Twelve spin-½ electrons on Haldane's sphere at 2l = 9 with V₀ repulsion, total spin 1

N = 12 spin-½ electrons share the 10 orbitals of one Landau level on a sphere, a finite shell with l = 9/2. That is one flux quantum above the value 2l = (3/4) N − 1 of the singlet ν = 4/3 state. With n_m the number of pairs of angular momentum 2l − m (spin triplets for odd m, singlets otherwise), and Haldane's pseudopotentials V_m as coefficients,
H = n₀.
Bound the lowest energy E with total spin S = 1.

After allowing for any numerical error, bounds are rounded outwards (lower ones down, upper ones up), and the certificate's constant down. Gaps come from the printed numbers.

The 10 numbers n_m ≥ 0 sum to 66, of which S(S + 1)/2 + 3N(N − 2)/8 = 46 are triplets. Spread evenly over the pair states they give 6.9091, the mean energy of all 20,790 states with S = S_z = 1. The best S = 1 vector in 1,810 occupation states (0.2 s) gives E ≤ 3.8001. Gaps to the upper bound are given as shares of the 3.1090 gained below that mean.

Minimizing ⟨H⟩ over mean n_m, under conditions that every state obeys, bounds E from below. The rank-k density multipole has the square G_k = 12 + 2 Σ R_k(m) n_m ≥ 0, where the 6j symbol in R_k(m) = 10(−1)^m{9/2 9/2 9−m; 9/2 9/2 k} makes it a polynomial in x = (9 − m)(10 − m)/49.5 − 1: R₁ = x, R₂ = (99 x² + 2 x − 33)/64. The spin density gives G′_k = 36 + 2 (Σ_triplet − 3 Σ_singlet) R_k n_m ≥ 0. The eight holes form h_m = n_m − (1/5) w_m ≥ 0 pairs in a channel of w_m states, so n₀ ≥ 19/5, n₁ ≥ 51/5, n₂ ≥ 3 and so on.
The G_k with k ≤ 3 leave the bound at the trivial 0.
With G₁, …, G₄ alone, the minimum 1.3746 has n₀ ≈ 1.3746, n₁ ≈ 26.09, n₃ ≈ 6.16, n₄ ≈ 18.63, n₅ ≈ 7.53 and n₉ ≈ 6.23, where R₄ ≈ 0.126, −0.434, 0.382, −0.020, −0.408, 1.000 and G₁ = G₂ = G₃ = G₄ = 0.
With G₁, …, G₅ alone, the minimum 2.1499 has n₀ ≈ 2.14998, n₁ ≈ 23.30, n₃ ≈ 16.90, n₄ ≈ 8.49, n₆ ≈ 8.13, n₇ ≈ 5.80 and n₈ ≈ 1.24, where R₅ ≈ 0.042, −0.238, −0.121, −0.395, 0.451, 0.288, −0.394 and G₁ = G₂ = G₃ = G₄ = G₅ = 0.
With G₁, …, G₆ alone, the minimum 2.2667 has n₀ ≈ 2.26677, n₁ ≈ 22.55, n₂ ≈ 1.53, n₃ ≈ 16.89, n₄ ≈ 4.48, n₅ ≈ 3.62, n₆ ≈ 11.72 and n₉ ≈ 2.95, where R₆ ≈ 0.010, −0.087, 0.288, −0.425, 0.121, 0.382, −0.186, 1.000 and G₁ = G₂ = G₃ = G₄ = G₅ = G₆ = 0.
With G₁, …, G₈ alone, the minimum 2.2830 has n₀ ≈ 2.283, n₁ ≈ 22.40, n₂ ≈ 2.07, n₃ ≈ 16.11, n₄ ≈ 4.02, n₅ ≈ 6.96, n₆ ≈ 7.28, n₇ = 29/55 and n₈ ≈ 4.34, where R₇ ≈ 0.002, −0.021, 0.105, −0.288, 0.438, −0.258, −0.261, 0.485, 0.131 and G₁ = G₂ = G₃ = G₄ = G₅ = G₆ = G₇ = 0.
Each row gives the bound, and the multipole that its minimum violates most (relative to its constant term), both from unrounded n_m.
conditions | E ≥ | gap | worst multipole | time
G_k, k ≤ 3 | 0.0000 | 122% | G₄ = −30 | <1 ms
G_k, k ≤ 4 | 1.3746 | 78% | G₅ = −29 | <1 ms
G_k, k ≤ 5 | 2.1499 | 53% | G₆ = −13 | 2 ms
G_k, k ≤ 6 | 2.2667 | 49% | G₇ = −8.3 | 1 ms
G_k, k ≤ 8 | 2.2830 | 49% | G′₂ = −19 | 1 ms
all G_k, G′_k | 2.2855 | 49% | all ≥ 0 | 2 ms
+ holes | 3.8000 | 0.0032% | all ≥ 0 | 7 ms

A rounded certificate for the full linear program subtracts
h₀
from H, leaving the constant 3.800000 and pair energies ≥ 0.000000. So E ≥ 0 + 3.800000 ≥ 3.8000.

In all, 3.8000 ≤ E ≤ 3.8001.

The mean n_m at each optimum, and the structure factor from all the unrounded n_m (uncertified):
m | x | spread evenly | linear program | best trial
0 | 0.82 | 6.91 | 3.80 | 3.80
1 | 0.45 | 17.38 | 16.58 | 18.96
2 | 0.13 | 5.45 | 9.01 | 6.06
3 | −0.15 | 13.29 | 13.83 | 12.81
4 | −0.39 | 4.00 | 5.19 | 5.23
5 | −0.60 | 9.20 | 6.09 | 8.54
6 | −0.76 | 2.55 | 1.40 | 3.44
7 | −0.88 | 5.11 | 8.90 | 4.74
8 | −0.96 | 1.09 | 0.60 | 1.48
9 | −1.00 | 1.02 | 0.60 | 0.95
G_k/12 for k = 1, …, 9, linear program: 0, 0, 0, 0.81, 0.82, 0.06, 1.13, 0.49, 0.13.
Best trial: 0.05, 0.11, 0.17, 0.27, 0.37, 0.47, 0.55, 0.60, 0.62.

The same conditions, spin by spin:
S | E ≥ | E ≤
0 | 3.7999 | 3.8001
1 | 3.8000 | 3.8001
2 | 3.7999 | 3.8001
3 | 3.7999 | 3.8001
4 | 3.7999 | 3.8001
No spin is excluded for the ground state. A Zeeman term −B S_z forces S = 4 when B > 0.0002.